A sum of squares for the Hubbard model on an open chain of five sites

The operator cᵢσ removes an electron of spin σ, with nᵢσ = c†ᵢσcᵢσ and nᵢ = nᵢ↑ + nᵢ↓. Summing over both spins, over all sites and over the bonds 1–2, 2–3, 3–4, 4–5, H = −Σ t(c†ᵢσcⱼσ + h.c.) + Σ U nᵢ↑nᵢ↓. There are N particles. Enclose the lowest eigenvalue E₀ for
  t = 3 on 1–2, 4–5 and 1 elsewhere; U = 3; N = 4

Bounds are rounded outwards (lower ones down, upper ones up). Unless stated otherwise, percentages come from the rounded numbers as printed.

The aim is to write the energy as a constant plus squares A†A, whose means cannot be negative. H is unchanged by complex conjugation, ↑ ↔ ↓ and the site permutation (1 5)(2 4). Average the ground state over the group that these generate, and write ≃ between operators that then have equal means. Then H ≃ −24c†₁↑c₂↑ − 8c†₂↑c₃↑ + 6n₁↑n₁↓ + 6n₂↑n₂↓ + 3n₃↑n₃↓. Take
  A₁ = 3n₁↑ − 4n₂↑ − 4c†₁↑c₂↑ + c†₁↓c₂↓ + 4c†₂↑c₁↑ + c†₂↓c₁↓ + 2n₁↑n₁↓ − 2n₂↑n₂↓
    A₁†A₁ = 25n₁↑ + n₁↓ + 32n₂↑ + n₂↓ + 16n₁↑n₁↓ − 56n₁↑n₂↑ − 2n₁↓n₂↓ + 20n₂↑n₂↓ − 16n₁↑n₁↓n₂↑ − 12n₁↑n₂↑n₂↓ − 8n₁↑n₁↓n₂↑n₂↓ − (28c†₁↑c₂↑ − 8n₁↑c†₁↓c₂↓ + 8n₁↓c†₁↑c₂↑ + 10n₂↑c†₁↓c₂↓ + 8n₂↓c†₁↑c₂↑ + h.c.) ≃ 26n₁↑ + 33n₂↑ − 56c†₁↑c₂↑ + 16n₁↑n₁↓ − 58n₁↑n₂↑ + 20n₂↑n₂↓ − 36n₂↑c†₁↓c₂↓ − 16n₁↑n₁↓n₂↑ − 12n₁↑n₂↑n₂↓ − 8n₁↑n₁↓n₂↑n₂↓
  A₂ = 7 − 6n₁↓ − 9n₂↓ + 4c†₂↓c₃↓ − 4c†₃↓c₂↓ − 3n₂↑n₂↓
    A₂†A₂ = 49 − 48n₁↓ − 29n₂↓ + 16n₃↓ + 108n₁↓n₂↓ + 21n₂↑n₂↓ − 32n₂↓n₃↓ + 36n₁↓n₂↑n₂↓ − (36c†₂↓c₃↓ + 12n₂↑c†₂↓c₃↓ + h.c.) ≃ 49 − 48n₁↑ − 29n₂↑ + 16n₃↑ − 72c†₂↑c₃↑ + 108n₁↑n₂↑ + 21n₂↑n₂↓ − 32n₂↑n₃↑ − 24n₂↑c†₂↓c₃↓ + 36n₁↑n₂↑n₂↓
  A₃ = 9c†₁↑c†₂↓ + 8c†₂↑c†₂↓ − 2c†₂↓c†₃↑ (a Q condition, as squares of pairs c†c† are called)
    A₃†A₃ = 149 − 81n₁↑ − 64n₂↑ − 149n₂↓ − 4n₃↑ + 81n₁↑n₂↓ + 64n₂↑n₂↓ + 4n₂↓n₃↑ − (72c†₁↑c₂↑ + 18c†₁↑c₃↑ + 16c†₂↑c₃↑ − 72n₂↓c†₁↑c₂↑ − 18n₂↓c†₁↑c₃↑ − 16n₂↓c†₂↑c₃↑ + h.c.) ≃ 149 − 81n₁↑ − 213n₂↑ − 4n₃↑ − 144c†₁↑c₂↑ − 36c†₁↑c₃↑ − 32c†₂↑c₃↑ + 81n₁↑n₂↓ + 64n₂↑n₂↓ + 4n₂↑n₃↓ + 144n₂↑c†₁↓c₂↓ + 36n₂↑c†₁↓c₃↓ + 32n₂↑c†₂↓c₃↓
  A₄ = 9c†₂↑c₁↓ − 10c†₂↑c₂↓ + 2c†₂↑c₃↓ (a G condition, as squares of one-body operators are called)
    A₄†A₄ = 81n₁↓ + 100n₂↓ + 4n₃↓ − 81n₁↓n₂↑ − 100n₂↑n₂↓ − 4n₂↑n₃↓ − (90c†₁↓c₂↓ − 18c†₁↓c₃↓ + 20c†₂↓c₃↓ − 90n₂↑c†₁↓c₂↓ + 18n₂↑c†₁↓c₃↓ − 20n₂↑c†₂↓c₃↓ + h.c.) ≃ 81n₁↑ + 100n₂↑ + 4n₃↑ − 180c†₁↑c₂↑ + 36c†₁↑c₃↑ − 40c†₂↑c₃↑ − 81n₁↑n₂↓ − 100n₂↑n₂↓ − 4n₂↑n₃↓ + 180n₂↑c†₁↓c₂↓ − 36n₂↑c†₁↓c₃↓ + 40n₂↑c†₂↓c₃↓
  (Σn − 4) ≃ −4 + 4n₁↑ + 4n₂↑ + 2n₃↑, whose mean is 0
Let W = 9A₁†A₁ + 3A₂†A₂ + A₃†A₃ + A₄†A₄ − 24(Σn − 4), and compare it with the energy term by term:
operator | coefficient in W | in 36H
c†₁↑c₂↑ | 9·(−56) − 144 − 180 = −828 | −864
c†₂↑c₃↑ | 3·(−72) − 32 − 40 = −288 | −288
n₁↑n₁↓ | 9·16 = 144 | 216
n₂↑n₂↓ | 9·20 + 3·21 + 64 − 100 = 207 | 216
n₃↑n₃↓ | 0 | 108
n₁↑ | 9·26 + 3·(−48) − 81 + 81 − 24·4 = −6 | 0
n₁↑n₂↑ | 9·(−58) + 3·108 = −198 | 0
n₁↑n₂↑n₂↓ | 9·(−12) + 3·36 = 0 | 0
n₂↑ | 9·33 + 3·(−29) − 213 + 100 − 24·4 = 1 | 0
n₂↑c†₁↓c₂↓ | 9·(−36) + 144 + 180 = 0 | 0
n₁↑n₁↓n₂↑ | 9·(−16) = −144 | 0
n₁↑n₁↓n₂↑n₂↓ | 9·(−8) = −72 | 0
n₃↑ | 3·16 − 4 + 4 − 24·2 = 0 | 0
n₂↑n₃↑ | 3·(−32) = −96 | 0
n₂↑c†₂↓c₃↓ | 3·(−24) + 32 + 40 = 0 | 0
n₁↑n₂↓ | 81 − 81 = 0 | 0
c†₁↑c₃↑ | −36 + 36 = 0 | 0
n₂↑c†₁↓c₃↓ | 36 − 36 = 0 | 0
n₂↑n₃↓ | 4 − 4 = 0 | 0
1 | 3·49 + 149 − 24·(−4) = 392 | 0
So 36H ≃ W − 392 + 6n₁↑ − n₂↑ − 36c†₁↑c₂↑ + 72n₁↑n₁↓ + 198n₁↑n₂↑ + 9n₂↑n₂↓ + 96n₂↑n₃↑ + 108n₃↑n₃↓ + 144n₁↑n₁↓n₂↑ + 72n₁↑n₁↓n₂↑n₂↓. As ⟨W⟩ ≥ 0 and products of n's have means in [0, 1] and the other terms in [−½, ½], E₀ ≥ (−392 − 1 − 18)/36 = −137/12 ≥ −11.4167.

For an upper bound, fill the orthogonal orbitals (3, 3, 2, 3, 3) and (1, 1, 0, −1, −1) with both spins. Then γᵢⱼ = ⟨c†ᵢcⱼ⟩ for one spin is the sum of vᵢvⱼ/|v|² over the orbitals v, so γ₁₁ = γ₂₂ = γ₄₄ = γ₅₅ = γ₁₂ = γ₄₅ = 19/40, γ₃₃ = 1/10, γ₂₃ = γ₃₄ = 3/20. By Wick's theorem, ⟨nᵢnⱼ⟩ = γᵢᵢγⱼⱼ − γᵢⱼ², without the last term for opposite spins, so ⟨n₁↑n₁↓⟩ = ⟨n₂↑n₂↓⟩ = ⟨n₄↑n₄↓⟩ = ⟨n₅↑n₅↓⟩ = 361/1600, ⟨n₃↑n₃↓⟩ = 1/100. This gives −24·(19/40) − 8·(3/20) = −63/5 from the hopping and 12·(361/1600) + 3·(1/100) = 219/80 from the interaction. So ⟨H⟩ = −9.8625.

Hence −11.4167 ≤ E₀ ≤ −9.8625, a gap of 12% of the energy that the trial state gains by hopping (12.6). Numerically (uncertified) E₀ ≈ −10.2696, so the lower bound has 74% of the slack. Of the unrounded lower bound's slack in the ground state, in shares rounded to add up, the squares in turn hold 7%, 26%, 10%, 4%, and the leftover terms 53%.